Temple and Schur bounds for Fe₃ as a sulfide-bridged linear trimer

Sites 1, 3 are Fe³⁺ (s = 5/2); site 2 is Fe²⁺ (s = 2). H = Σ J Sᵢ·Sⱼ over 3 bonds (model values, cm⁻¹):
J = 250 on 1–2
J = 230 on 2–3
J = 150 on 1–3
Bound E(S), the lowest energy of total spin S, and find the ground state's spin.

Bounds are rounded outwards (lower ones down, upper ones up), and the terms of Schur's sum are rounded up. Errors and differences come from the printed numbers.

With S(…) summing spins, H is H₀ = 150 S₁·S₃ + 230 S(1,3)·S₂ plus V = 20 S₁·S₂. If S(1,3) has spin a, H₀ has Kambe's levels ε = −40 a(a+1) + 115 S(S+1) − 2002.5. Also 20 S₁·S₂ ≥ −20×2×(5/2 + 1) = −140.

By Weyl, a sector's nth level is at least its nth ε − 140; ρ is this bound for n = 2. Its first Kambe state has ⟨H⟩ = η ≥ E, where each bond of V adds J × projection factors × the dot product of the groups it joins. V's squared elements w to other states follow from 6j symbols, and only nonzero ones are listed. Temple gives E ≥ η − Σw/(ρ − η) if η < ρ. The Schur complement gives E ≥ L if L < ρ and Σ w/(ε − 140 − L) ≤ η − L.

S = 1, 3 multiplets: a = 3 at ε = −2252.5, 2 at −2012.5, 1 at −1852.5.
  η = −2252.5 + 20×(1/2)×(−8) = −2332.5, and ρ = −2152.5.
  To a = 2 at −2012.5: w = 20²×27/10 = 1080
  Temple: E ≥ −2332.5 − 1080/180 ≥ −2338.50.
  Schur: L = −2338.32 works, as 1080/185.82 ≤ 5.813 ≤ 5.82.

S = 0, 1 multiplet: a = 2 at ε = −2242.5.
  η = −2242.5 + 20×(1/2)×(−6) = −2302.5, which is E.

Diagonalization certifies −2336.504 ≤ E(1) ≤ −2336.503. Errors from that upper end, relative to η − E ≈ −2332.5 + 2336.503 = 4.003, with Schur and Ritz keeping the lowest Kambe states exactly:
  Weyl: ≥ −2392.5 (1399%)
  Temple: ≥ −2338.50 (50%)
  1 state: ≥ −2338.32 (45%), ≤ −2332.5 (100%)
  2 states: ≥ −2336.524 (0.52%), ≤ −2336.442 (1.5%)
Second-order perturbation theory, −2332.5 − 1080/240 ≈ −2337.00, is too low by 12% of η − E.

For other spins Weyl gives E(2) ≥ −2252.5 from a = 4, E(3) ≥ −1962.5 from a = 5, E(4) ≥ −1042.5 from a = 5, and no less for the rest. So S = 1 is lowest, by between −2302.5 + 2336.503 = 34.003 and −2302.5 + 2336.504 = 34.004 cm⁻¹.